Local energies for a lattice exciton on the complete bipartite graph of 3 + 4 sites

The bonds ⟨ij⟩ are 1–4, 1–5, 1–6, 1–7, 2–4, 2–5, 2–6, 2–7, 3–4, 3–5, 3–6, 3–7. An electron hops with amplitude −t and a hole with −t′. They have energy U on the same site and V on bonded sites. Enclose the lowest eigenvalue E₀ for
  (a) t = 1; t′ = 2; U = −8; V = −1
  (b) t = 1; t′ = 1; U = −6; V = −1
  (c) t = 2; t′ = 2; U = −3; V = −1

Bounds are rounded outwards (lower ones down, upper ones up). Percentages come from the rounded numbers as printed.

(a) Let ψ depend on the particles' sites, in the order named. No off-diagonal element is positive, so by Perron–Frobenius some ground state is nonnegative and has every symmetry. Up to the site permutations (4 5 6 7), (1 2), (1 3) and (4 5), the amplitudes (with their weights) are ψ₁ on [1,1] (3), ψ₂ on [1,2] (6), ψ₃ on [1,4] (12), ψ₄ on [4,1] (12), ψ₅ on [4,4] (4), ψ₆ on [4,5] (12). The weight w counts the configurations that share an amplitude. H is symmetric for the squared norm Σ wψ², and ⟨H⟩ = Σ wψ(Hψ)/Σ wψ². On the amplitudes, H acts as
  (Hψ)₁ = −8ψ₁ − 8ψ₃ − 4ψ₄
  (Hψ)₂ = −8ψ₃ − 4ψ₄
  (Hψ)₃ = −2ψ₁ − 4ψ₂ − ψ₃ − ψ₅ − 3ψ₆
  (Hψ)₄ = −ψ₁ − 2ψ₂ − ψ₄ − 2ψ₅ − 6ψ₆
  (Hψ)₅ = −3ψ₃ − 6ψ₄ − 8ψ₅
  (Hψ)₆ = −3ψ₃ − 6ψ₄
The row sums are −20, −12, −11, −12, −17, −9, so E₀ ≥ −20 (Gershgorin).

For any positive ψ, the lowest level is a weighted average of the entry-by-entry ratios Hψ/ψ, as the overlap of ψ with that nonnegative ground state shows. So the least ratio is a lower bound (Barta), while ⟨H⟩ is an upper bound. ψ = (4, 2, 2, 2, 3, 2) gives Hψ = (−56, −24, −27, −28, −42, −18), with ratios −14, −12, −13.5, −14, −14, −9. The least gives E₀ ≥ −14, and ⟨H⟩ = (−672 − 288 − 648 − 672 − 504 − 432)/(48 + 24 + 48 + 48 + 36 + 48) = −268/21 ≤ −12.7619.

ψ = (16, 7, 7, 7, 12, 5) gives Hψ = (−212, −84, −94, −91, −159, −63), with ratios of about −13.25, −12, −13.43, −13, −13.25, −12.6. The least gives E₀ ≥ −94/7 ≥ −13.4286, and ⟨H⟩ = (−10176 − 3528 − 7896 − 7644 − 7632 − 3780)/(768 + 294 + 588 + 588 + 576 + 300) = −6776/519 ≤ −13.0558.

ψ = (79, 31, 34, 33, 59, 23) gives Hψ = (−1036, −404, −444, −430, −772, −300), with ratios of about −13.11, −13.03, −13.06, −13.03, −13.08, −13.04. The least gives E₀ ≥ −1036/79 ≥ −13.1140, and ⟨H⟩ = (−245532 − 75144 − 181152 − 170280 − 182192 − 82800)/(18723 + 5766 + 13872 + 13068 + 13924 + 6348) ≤ −13.0695.

Hence −13.1140 ≤ E₀ ≤ −13.0695, a gap of 0.88% of the trial energy's depth below the best unsymmetrized configuration (at −8). Numerically (uncertified) E₀ ≈ −13.0697, so the lower bound has over 99% of the slack.

(b) Now
  (Hψ)₁ = −6ψ₁ − 4ψ₃ − 4ψ₄
  (Hψ)₂ = −4ψ₃ − 4ψ₄
  (Hψ)₃ = −ψ₁ − 2ψ₂ − ψ₃ − ψ₅ − 3ψ₆
  (Hψ)₄ = −ψ₁ − 2ψ₂ − ψ₄ − ψ₅ − 3ψ₆
  (Hψ)₅ = −3ψ₃ − 3ψ₄ − 6ψ₅
  (Hψ)₆ = −3ψ₃ − 3ψ₄
The row sums are −14, −8, −8, −8, −12, −6, so E₀ ≥ −14.

ψ = (2, 1, 1, 1, 2, 1) gives Hψ = (−20, −8, −10, −10, −18, −6), with ratios −10, −8, −10, −10, −9, −6. The least gives E₀ ≥ −10, and ⟨H⟩ = (−120 − 48 − 120 − 120 − 144 − 72)/(12 + 6 + 12 + 12 + 16 + 12) = −312/35 ≤ −8.9142.

ψ = (15, 6, 6, 6, 11, 4) gives Hψ = (−138, −48, −56, −56, −102, −36), with ratios of about −9.2, −8, −9.33, −9.33, −9.27, −9. The least gives E₀ ≥ −28/3 ≥ −9.3334, and ⟨H⟩ = (−6210 − 1728 − 4032 − 4032 − 4488 − 1728)/(675 + 216 + 432 + 432 + 484 + 192) ≤ −9.1394.

ψ = (81, 28, 32, 32, 61, 21) gives Hψ = (−742, −256, −293, −293, −558, −192), with ratios of about −9.16, −9.14, −9.16, −9.16, −9.15, −9.14. The least gives E₀ ≥ −742/81 ≥ −9.1605, and ⟨H⟩ = (−180306 − 43008 − 112512 − 112512 − 136152 − 48384)/(19683 + 4704 + 12288 + 12288 + 14884 + 5292) ≤ −9.1536.

Hence −9.1605 ≤ E₀ ≤ −9.1536, a gap of 0.22% of the trial energy's depth below the best unsymmetrized configuration (at −6). Numerically E₀ ≈ −9.15366, so the lower bound has over 99% of the slack.

(c) Now
  (Hψ)₁ = −3ψ₁ − 8ψ₃ − 8ψ₄
  (Hψ)₂ = −8ψ₃ − 8ψ₄
  (Hψ)₃ = −2ψ₁ − 4ψ₂ − ψ₃ − 2ψ₅ − 6ψ₆
  (Hψ)₄ = −2ψ₁ − 4ψ₂ − ψ₄ − 2ψ₅ − 6ψ₆
  (Hψ)₅ = −6ψ₃ − 6ψ₄ − 3ψ₅
  (Hψ)₆ = −6ψ₃ − 6ψ₄
The row sums are −19, −16, −15, −15, −15, −12, so E₀ ≥ −19.

ψ = (3, 2, 2, 2, 2, 2) gives Hψ = (−41, −32, −32, −32, −30, −24), with ratios of about −13.67, −16, −16, −16, −15, −12. The least gives E₀ ≥ −16, and ⟨H⟩ = (−369 − 384 − 768 − 768 − 240 − 576)/(27 + 24 + 48 + 48 + 16 + 48) = −3105/211 ≤ −14.7156.

ψ = (14, 11, 10, 10, 10, 8) gives Hψ = (−202, −160, −150, −150, −150, −120), with ratios of about −14.43, −14.55, −15, −15, −15, −15. The least gives E₀ ≥ −15, and ⟨H⟩ = (−8484 − 10560 − 18000 − 18000 − 6000 − 11520)/(588 + 726 + 1200 + 1200 + 400 + 768) ≤ −14.8635.

ψ = (70, 56, 52, 52, 53, 42) gives Hψ = (−1042, −832, −774, −774, −783, −624), with ratios of about −14.89, −14.86, −14.88, −14.88, −14.77, −14.86. The least gives E₀ ≥ −521/35 ≥ −14.8858, and ⟨H⟩ = (−218820 − 279552 − 482976 − 482976 − 165996 − 314496)/(14700 + 18816 + 32448 + 32448 + 11236 + 21168) ≤ −14.8668.

Hence −14.8858 ≤ E₀ ≤ −14.8668, a gap of 0.16% of the trial energy's depth below the best unsymmetrized configuration (at −3). Numerically E₀ ≈ −14.8669, so the lower bound has over 99% of the slack.